A strict-correlation bound on the ground state of three electrons hopping on 5 sites of a triangular lattice

A finite lattice model has three spin-polarized electrons, at most one per site. Along two unit vectors at 60°, the sites are A (1,0), B (0,1), C (1,1), D (0,2), E (1,2):

   A
  B C
   D E

The softened Coulomb pair energy 120/(r + 2) is rounded to w = 40, 32, 30 at squared distances r² = 1, 3, 4. A uniform field, adding 8 per unit of the first coordinate, gives the rounded site energies v = A 8, B 0, C 8, D 0, E 8. With n_i counting the particles on site i, the Hamiltonian is Ĥ = T + Σ v_i n_i + W, where W is the total repulsion and T hops with amplitude −t = −5 along the bonds AB, AC, BC, BD, CD, CE, DE. E₀ is its lowest eigenvalue.

Bounds are rounded outwards (lower ones down, upper ones up). Gaps come from the printed numbers.

The pair energies are
   B  C  D  E
A 40 40 32 30
B    40 40 32
C       40 40
D          40

Upper bounds. Without hopping, a best configuration (list of occupied sites) is ABE, with repulsion 40 + 30 + 32 = 102 and site energy 16, so E₀ ≤ 118. A trial vector from diagonalizing 10 states gives E₀ ≤ 106.480, with ⟨n⟩ = A 0.83, B 0.60, C 0.15, D 0.60, E 0.83 (rounding makes them total 3.01). Gaps are relative to the 11.520 that hopping gains.

Lower bounds. For any potential u, Ĥ = (T + Σ (v_i + u_i) n_i) + (W − Σ u_i n_i). The first part describes free fermions, and is at least the sum of its lowest filled levels, which are rounded down here. The second is classical, and is at least its minimum over the 10 configurations.
1. Take u = 0. The filled levels sum to −11.126 + 1.279 + 6.912 = −2.935. The classical minimum is 102, at ABE (tied with ADE). So E₀ ≥ 99.065 (gap 64%).
2. Take u = −v, which leaves bare hopping. The filled levels sum to −14.678 − 3.091 + 2.312 = −15.457. The classical minimum is 102 + 16 = 118, at ABE (tied with ADE). So E₀ ≥ 102.543 (gap 34%).
3. Take the mean field of the trial occupations, Σ_{j≠i} w_ij ⟨n_j⟩, rounded and shifted: u = (0, 16, 40, 16, 0). The filled levels sum to 2.137 + 6.299 + 14.670 = 23.106. The classical minimum is 120 − 72 = 48, at BCD. So E₀ ≥ 71.106 (gap 307%).
4. Maximize over u, which is Kohn–Sham theory with the strictly correlated functional, and round: u = (0, 9, 9, 9, 0). The filled levels sum to −4.023 + 5.169 + 11.146 = 12.292. The classical minimum is 102 − 9 = 93, at ABE (tied with ADE and BCD). So E₀ ≥ 105.292 (gap 10%).

Before u is rounded, mixtures of the free ground states and of the classical minima share one density, A 0.81, B 0.60, C 0.19, D 0.60, E 0.81 (uncertified; rounding makes them total 3.01). The determinant of the filled levels is itself a trial state, with energy at most 106.8. The gap of 1.188 has two sources: the trial vector lies 0.236 above step 4's sum of levels and 0.952 above its classical minimum. Eight of the vector's likeliest configurations are
configuration | repulsion W | Σu | W − Σu above its minimum | probability
ABE | 40 + 30 + 32 = 102 | 9 | 0 | 0.333
ADE | 32 + 30 + 40 = 102 | 9 | 0 | 0.333
ABD | 40 + 32 + 40 = 112 | 18 | 1 | 0.094
BDE | 40 + 32 + 40 = 112 | 18 | 1 | 0.094
BCD | 40 + 40 + 40 = 120 | 27 | 0 | 0.037
ACE | 40 + 30 + 40 = 110 | 9 | 8 | 0.029
ABC | 40 + 40 + 40 = 120 | 18 | 9 | 0.028
CDE | 40 + 40 + 40 = 120 | 18 | 9 | 0.028

Changing the hopping, with u optimized anew and each gap relative to that hopping's gain:
t | E₀ ≥, with u = 0 | E₀ ≥, best u | E₀ ≤ | gap
1 | 108.4 | 116.248 | 116.459 | 14%
2 | 106.5 | 113.77 | 114.32 | 15%
5 | 99.0 | 105.292 | 106.480 | 10%
8 | 90.4 | 96.39 | 97.85 | 7.2%
20 | 53.9 | 59.81 | 61.59 | 3.2%
80 | −131.3 | −125.33 | −123.36 | 0.82%